3 to 64 fermions held together by an exponential well

N identical fermions move in the three-dimensional continuum at zero total momentum, with H = Σpᵢ²/2m + Σv(rᵢⱼ) over all pairs and v(r) = −4 exp(−r). Units are ħ = m = 1. They have two spin states. Bound the bottom E of the spectrum when these hold 2 + 1, 7 + 2, 5 + 5 or 35 + 29 particles.

Bounds are rounded outwards (lower ones down, upper ones up), with each boson energy in the summary rounded up. Gaps come from the printed numbers.

Pairs. At zero total momentum H is the sum over pairs of ap² + v with a = 2/N (Hall–Post), so an even pair is above that operator's lowest even level, and an odd pair above its lowest odd one (0 if there is none). Even pairs outnumber odd ones by at most Σ(column − row) over the Young diagram whose columns are the spin populations.
Stars. H is also half the sum, over each choice of a central particle, of the others moving independently around it in ap² + v with a = 1/(N − 1) (Lévy-Leblond). They must fill its levels by Pauli's rule. Let Fₙ be the sum of the lowest n states; labels such as 1p count the levels within a partial wave. A spin state with n particles then contributes [(N − n)Fₙ + nFₙ₋₁]/2.
Upper bounds come from determinants of oscillator orbitals, the lowest being exp(−r²/2s), filled in the order x, y, z, xx, xy, xz, yy, …. With Q quanta, their internal kinetic energy is (Q + (3/2)(N − 1))/2s, and their potential energy is a sum of Talmi integrals Iₖ, the means of v in the densities r²ᵏ exp(−r²/2s). As v is concave in r², any tangent α + λr² lies above it, and that solvable problem bounds E from the same side (envelope theory).

N = 2 + 1. At a = 2/3 the even and odd levels are at least −0.5487 and 0. The diagram gives 0, so on average at least 1.5 of the 3 pairs are odd, and E ≥ 1.5 × (−0.5487) + 1.5 × 0 ≥ −0.824. At a = 1/2 the lowest states are at or above −0.7287 (1s) and −0.0379 (1p ×3), so E ≥ 0.5 F₂ + 2 F₁ = 0.5 × (−0.7666) + 2 × (−0.7287) ≥ −1.841. The determinant has Q = 1 and ⟨H⟩ = 2/s + (3/2)I₀ + (3/2)I₁. At s = 1.35, I₀, I₁, … ≈ −0.82007, −0.45119, so ⟨H⟩ ≈ 1.4815 − 1.9069 and E ≤ −0.425.

N = 7 + 2. At a = 2/9 the even and odd levels are at least −1.257 and −0.475. The diagram gives −20, so at least 28 of the 36 pairs are odd, and E ≥ 8 × (−1.257) + 28 × (−0.475) ≥ −23.36. At a = 1/8 the lowest states are at or above −1.620 (1s), −0.861 (1p ×3), −0.550 (2s) and −0.357 (1d ×5), so E ≥ F₇ + 3.5 F₆ + 3.5 F₂ + F₁ = 1 × (−5.467) + 3.5 × (−5.110) + 3.5 × (−2.481) + 1 × (−1.620) ≥ −33.66. The determinant has Q = 10 and ⟨H⟩ = 11/s + (101/16)I₀ + (403/16)I₁ − (101/16)I₂ + (173/16)I₃. At s = 0.491, I₀, I₁, … ≈ −1.4495, −1.0050, −0.74811, −0.58039, so ⟨H⟩ ≈ 22.403 − 36.016 and E ≤ −13.61. The tangent at r = 1.62 has α ≈ −1.4328 and λ ≈ 0.24432, so E ≤ 36α + 22√(18λ) ≤ −5.44.

N = 5 + 5. At a = 1/5 the even and odd levels are at least −1.325 and −0.543. The diagram gives −15, so at least 30 of the 45 pairs are odd, and E ≥ 15 × (−1.325) + 30 × (−0.543) ≥ −36.17. At a = 1/9 the lowest states are at or above −1.691 (1s), −0.942 (1p ×3) and −0.623 (2s), so E ≥ 5 F₅ + 5 F₄ = 5 × (−5.140) + 5 × (−4.517) ≥ −48.29. The determinant has Q = 10 and ⟨H⟩ = 11.75/s + (689/64)I₀ + (429/16)I₁ + (23/32)I₂ + (81/16)I₃ + (105/64)I₄. At s = 0.401, I₀, I₁, … ≈ −1.5850, −1.1376, −0.87097, −0.69228, −0.56430, so ⟨H⟩ ≈ 29.30 − 52.62 and E ≤ −23.32. The tangent at r = 1.4 has α ≈ −1.677 and λ ≈ 0.3523, so E ≤ 45α + 23.5√(20λ) ≤ −13.08.

N = 35 + 29. At a = 1/32 the even and odd levels are at least −2.371 and −1.770. The diagram gives −972, so at least 1494 of the 2016 pairs are odd, and E ≥ 522 × (−2.371) + 1494 × (−1.770) ≥ −3883. At a = 1/63 the lowest states are at or above −2.664 (1s), −2.151 (1p ×3), −1.850 (2s), −1.743 (1d ×5), −1.517 (2p ×3), −1.404 (1f ×7), −1.298 (3s), −1.228 (2d ×5) and −1.116 (1g ×9), so E ≥ 14.5 F₃₅ + 17.5 F₃₄ + 17.5 F₂₉ + 14.5 F₂₈ = 14.5 × (−51.543) + 17.5 × (−50.427) + 17.5 × (−44.847) + 14.5 × (−43.731) ≥ −3049. The determinant has Q = 186 and ⟨H⟩ = 140.25/s + ⟨V⟩. At s = 0.103, ⟨H⟩ ≈ 1361.7 − 3481.5 and E ≤ −2119. The tangent at r = 0.919 has α ≈ −2.329 and λ ≈ 0.8682, so E ≤ 2016α + 280.5√(128λ) ≤ −1738.

Summary. The first bound puts every pair in the even level. The gap is between the best lower bound and the upper one, relative to the size of the lower bound.
N | no Pauli rule | parity | stars | upper bound | gap
2 + 1 | −1.647 | −0.824 | −1.841 | −0.425 | 48% (parity)
7 + 2 | −45.26 | −23.36 | −33.66 | −13.61 | 42% (parity)
5 + 5 | −59.63 | −36.17 | −48.29 | −23.32 | 36% (parity)
35 + 29 | −4780 | −3883 | −3049 | −2119 | 31% (stars)
Subtracting the energy of a Gaussian state of as many bosons proves that antisymmetry costs at least −0.824 + 1.519 = 0.695 for N = 3, −23.36 + 44.41 = 21.05 for N = 9, −36.17 + 58.63 = 22.46 for N = 10 and −3049 + 4761 = 1712 for N = 64.